Second-order bounds on the occupation of 7e in PF₃

PF₃ has three equal bonds from P, spaced evenly about the z axis at the polar angle ∠FPz, one of them in the yz plane. It has P–F = 1.60 Å and ∠FPz = 60°. Ĥ is the Coulomb Hamiltonian of 8 electrons (34 more are frozen) in 7 orbitals: 6e⁴ 1a₂² 8a₁² of Hartree–Fock (RHF) in cc-pVDZ, and the span of their 3 most occupied MP2 natural virtuals. Its rounded integrals define a finite-basis problem, not the continuum one. Energies are in Eh, with totals counted from E(RHF) = −639.140 Eh. The Fock levels are 6e −0.666 (100% on F), 1a₂ −0.657 (100% on F), 8a₁ −0.474 (69% on P), 7e 0.278 (77% on P) and 9a₁ 0.655. Percentages are uncertified weights of orbitals on sets of like atoms and, below, of vectors in excitations i → a of the RHF determinant (only the largest are listed).

ψ is the lowest of 254 ¹A′ states (in Cs), and A is the occupation of 7e, the number of electrons in that shell. Operators are projected on these states. Enclose ⟨A⟩ in ψ with a width quadratic in the error of the trial states φ: configuration interaction truncated by excitation rank. A sharp floor under the second level may be used. Bounds are rounded outwards. Widths are taken from the printed bounds; other table entries, intermediate steps and diagnostics use unrounded values.

As exceptions, shares of the width and ratios quoted in the text come from the printed numbers. The bound s on the sine of φ's angle to ψ is rounded up.

The one-electron matrix of A has the rounded eigenvalues 0 (×5), 1 (×2). Filling the unrounded ones from either end with 4 pairs gives A₋ = 0 ≤ A ≤ A₊ = 4. The second ¹A′ level (97% 8a₁ → 7e), rounded down, is β = 0.464. A verified Cholesky factorization of Ĥ − β plus a rank-one term proves that only ψ lies below it (this step needs the whole matrix, and is not timed below). Let E and a be the means in φ, r = (Ĥ − E)φ, σ = ‖r‖ and f = (A − a)φ. By Temple and Eckart, the sine of φ's angle to ψ is at most s = σ/√(σ² + (β − E)²).

For x ⊥ φ, subtracting [Ĥ, |x⟩⟨φ| − |φ⟩⟨x|] from A leaves ⟨A⟩ unchanged since ψ is an eigenstate (the hypervirial theorem). In φ, the mean becomes a′ = a − 2⟨r, x⟩ and the spread ρ = ‖f − Kx‖, where K is Ĥ − E projected off φ. Splitting ψ along and across φ then puts ⟨A⟩ between a′ ∓ 2sρ + s²(A∓ − a′ ∓ 2σ‖x‖), and solving Kx ≈ f removes the term linear in s.

CISDT has E = −0.0237 and σ = 0.02395, so s = 0.02395/√(0.02395² + 0.4877²) ≈ 0.0491. It has a = 0.0285, ‖f‖ = 0.2288 and ⟨r, f⟩ = 0. On f, K has mean 1.0949 and root mean square 1.1430, so the best multiple is x = (1.0949/1.1430²) f = 0.838 f, with ρ = 0.2288×√(1 − (1.0949/1.1430)²) ≈ 0.0657. With x minimizing ρ among m vectors f, Kf, …:
m | ms | ρ | ‖x‖ | a′ | 2sρ | lower | upper
0 | – | 0.229 | 0 | 0.0285 | 0.0225 | 0.006 | 0.061
1 | 0.2 | 0.0657 | 0.192 | 0.0285 | 0.00645 | 0.021 | 0.045
2 | 0.7 | 0.0255 | 0.218 | 0.0292 | 0.00250 | 0.026 | 0.042
4 | 1 | 0.00378 | 0.226 | 0.0290 | 0.000371 | 0.028 | 0.039
8 | 2 | 0.000352 | 0.226 | 0.0290 | 3.45×10⁻⁵ | 0.0288 | 0.0387
16 | 3 | 1.32×10⁻⁷ | 0.226 | 0.0290 | 1.30×10⁻⁸ | 0.0289 | 0.0386

At m = 4 the bounds are 0.0290 − 0.000371 − 0.00241×(0.029 + 0.011) and 0.0290 + 0.000371 + 0.00241×(3.971 + 0.011). The two terms in ρ are then 6.7% of the width, against 82% at m = 0. The last x is 90% 8a₁² → 7e² and 4.2% 1a₂ 8a₁ → 7e², and its largest contributions to a′ − a are 0.00019 (6e² 8a₁² → 7e² 9a₁²), 0.00015 (6e 1a₂ 8a₁² → 7e³ 9a₁) and 5.2×10⁻⁵ (1a₂² 8a₁² → 7e⁴).

Diagonalization gives 0.029179, from which these errors are counted. Each row uses the first m within 15% of its best width, and the last column divides its width by 0.0292, the distance from RHF's 0 to the uncertified true 0.0292 (A₋ or A₊ marks a bound no better than that):
φ | dimension | σ | s | error of a | of the last a′ | width at m = 0 | m used | lower | upper | relative width
RHF | 1 | 0.186 | 0.372 | −0.029 | −0.029 | 0.56 | 0 | A₋ | 0.56 | 19
CISD | 49 | 0.0288 | 0.0591 | −0.00079 | −0.00022 | 0.069 | 4 | 0.028 | 0.044 | 0.55
CISDT | 131 | 0.0240 | 0.0491 | −0.00065 | −0.00018 | 0.055 | 4 | 0.028 | 0.039 | 0.38
CISDTQ | 218 | 0.00242 | 0.00496 | −6.5×10⁻⁶ | −1.2×10⁻⁶ | 0.0048 | 8 | 0.02917 | 0.02928 | 0.0038
CISDTQ5 | 248 | 0.000867 | 0.00178 | −8.5×10⁻⁷ | −1.4×10⁻⁷ | 0.0018 | 8 | 0.029178 | 0.029193 | 0.00051

For RHF the commutator gains less than 15%. From CISD to CISDTQ5, s falls 33-fold, the plain width 38-fold and the corrected one 1100-fold. The largest changes of occupation from RHF are 6e −0.008, 1a₂ −0.004, 8a₁ −0.025, 7e +0.029 and 9a₁ +0.007 (uncertified).

Changing ∠FPz from 60°, with new orbitals, CISDTQ5 gives:
∠FPz | RHF | range | s | m | ρ | a′ | lower | upper
55° | 0 | [0, 4] | 0.0017 | 16 | 8.2×10⁻⁸ | 0.027261 | 0.027260 | 0.027272
65° | 0 | [0, 4] | 0.0020 | 8 | 0.00019 | 0.030720 | 0.030719 | 0.030736
75° | 0 | [0, 4] | 0.0024 | 8 | 0.00031 | 0.032929 | 0.032926 | 0.032953

So ⟨A⟩ rises at each step from 55° to 75°.